Thermal correlation of the spin-½ XXZ model on the two-leg ladder at T = 12

The infinite two-leg ladder has sites A and B in each cell (x). The bonds are A–A(1), A–B, B–B(1) and their translates, where a bare letter means cell 0. Each site has Pauli matrices X, Y, Z, and H is the sum of XᵢXⱼ + YᵢYⱼ + 3 ZᵢZⱼ over bonds. Bound ⟨Z₁Z₂⟩, where spin 1 is on A and spin 2 is on A(1), in any equilibrium state at temperature T = 12 that has all of H's symmetries.

Bounds are rounded outwards (lower ones down, upper ones up), unless marked "about". Gaps come from the printed numbers.

In equilibrium no local operator a can lower the free energy, which gives the energy–entropy balance ⟨a†[H,a]⟩/T ≥ ⟨a†a⟩ ln(⟨a†a⟩/⟨aa†⟩). The right side is convex, and so at least its tangent (1 + t)⟨a†a⟩ − c⟨aa†⟩ whenever c ≥ eᵗ.

Number the nearby sites 3 = A(−1), 4 = B, 5 = A(2), 6 = B(1). Then [H, X₁] = −2iZ₁Y₂ − 2iZ₁Y₃ + 6iY₁Z₂ + 6iY₁Z₃ − 2iZ₁Y₄ + 6iY₁Z₄ and [H, Z₁] = −2iY₁X₂ − 2iY₁X₃ + 2iX₁Y₂ + 2iX₁Y₃ − 2iY₁X₄ + 2iX₁Y₄, and so on. Symmetry, with complex conjugation, reduces the averages needed below to m₁ = ⟨Z₁Z₂⟩, m₂ = ⟨X₁X₂⟩, m₃ = ⟨X₁X₄⟩, m₄ = ⟨Z₁Z₄⟩, m₅ = ⟨X₂X₃⟩, m₆ = ⟨X₂X₄⟩, m₇ = ⟨Z₂Z₃⟩ and m₈ = ⟨Z₂Z₄⟩. Each inequality is scaled to whole numbers.

For a lower bound:
a = X₂ + X₁ + iY₁Z₂ + iZ₁Y₂ has ⟨a†a⟩ = 4 − 4m₁ + 8m₂, ⟨aa†⟩ = 4 + 4m₁ and ⟨a†[H,a]⟩ = 16 − 40m₁ + 16m₂ − 16m₃ − 24m₄ − 16m₅ − 16m₆ + 24m₇ + 24m₈, and with t = 3/2, c = 9/2 gives 14 + 37m₁ − 28m₂ − 2m₃ − 3m₄ − 2m₅ − 2m₆ + 3m₇ + 3m₈ ≥ 0.
a = X₂ − X₁ − iY₁Z₂ + iZ₁Y₂ has ⟨a†a⟩ = 4 − 4m₁ − 8m₂, ⟨aa†⟩ = 4 + 4m₁ and ⟨a†[H,a]⟩ = 32 − 56m₁ − 80m₂ − 16m₃ − 24m₄ + 16m₅ + 16m₆ + 24m₇ + 24m₈, and with t = 2, c = 15/2 gives 31 + 56m₁ + 26m₂ − 2m₃ − 3m₄ + 2m₅ + 2m₆ + 3m₇ + 3m₈ ≥ 0.
Added with weights 9, 10, these make 436 + 893m₁ + 8m₂ − 38m₃ − 57m₄ + 2m₅ + 2m₆ + 57m₇ + 57m₈ ≥ 0. As no m exceeds 1 in size, m₁ ≥ −657/893, about −0.736.

For an upper bound:
a = X₂ − X₁ + iY₁Z₂ − iZ₁Y₂ has ⟨a†a⟩ = 4 + 4m₁, ⟨aa†⟩ = 4 − 4m₁ − 8m₂ and ⟨a†[H,a]⟩ = −32 − 56m₁ − 16m₂ − 16m₃ − 24m₄ − 24m₇ − 24m₈, and with t = 1/4, c = 9/7 gives −53 − 311m₁ − 244m₂ − 28m₃ − 42m₄ − 42m₇ − 42m₈ ≥ 0.
a = X₂ + X₁ − iY₁Z₂ − iZ₁Y₂ has ⟨a†a⟩ = 4 + 4m₁, ⟨aa†⟩ = 4 − 4m₁ + 8m₂ and ⟨a†[H,a]⟩ = −16 − 40m₁ − 16m₂ − 16m₃ − 24m₄ − 24m₇ − 24m₈, and with t = 1/2, c = 5/3 gives −1 − 24m₁ + 18m₂ − 2m₃ − 3m₄ − 3m₇ − 3m₈ ≥ 0.
The positive operator (1 + Z₂Z₄)(1 + Z₁Z₄) gives 1 + m₁ + m₄ + m₈ ≥ 0.
The positive operator (1 + Z₂Z₃)(1 − Z₁Z₃) gives 1 − 2m₁ + m₇ ≥ 0.
Added with weights 1, 14, 84, 84, these make 101 − 731m₁ + 8m₂ − 56m₃ ≥ 0. As no m exceeds 1 in size, m₁ ≤ 165/731, about 0.226.

Imposing this for every a on k connected sites, at 12 equally spaced t up to ±1.1, with stationarity and positive density matrices on k + 1 sites, is a semidefinite program. Gaps are relative to the size of a 14-site cluster's uncertified −0.26.
k | shapes of k sites | unknown averages | m₁ ≥ | m₁ ≤ | gap | time
1 | 1 | 4 | −1.000 | 0.719 | 661% | 0.3 s
2 | 2 | 8 | −0.601 | −0.027 | 221% | 0.2 s
3 | 2 | 57 | −0.472 | −0.118 | 136% | 1 s

At k = 3, the range is [−1.000, 1.000] without the balance inequalities, [−0.977, −0.096] with only the negative t, [−0.473, −0.106] with only the positive t, and [−0.540, −0.116] with four t up to ±0.9. Leaving out stationarity gives [−0.473, −0.118]. At other temperatures, with the t spaced to suit, it is [−0.073, −0.054] at T = 48, [−0.174, −0.092] at T = 24, [−0.957, −0.079] at T = 6 and [−0.983, −0.011] at T = 3.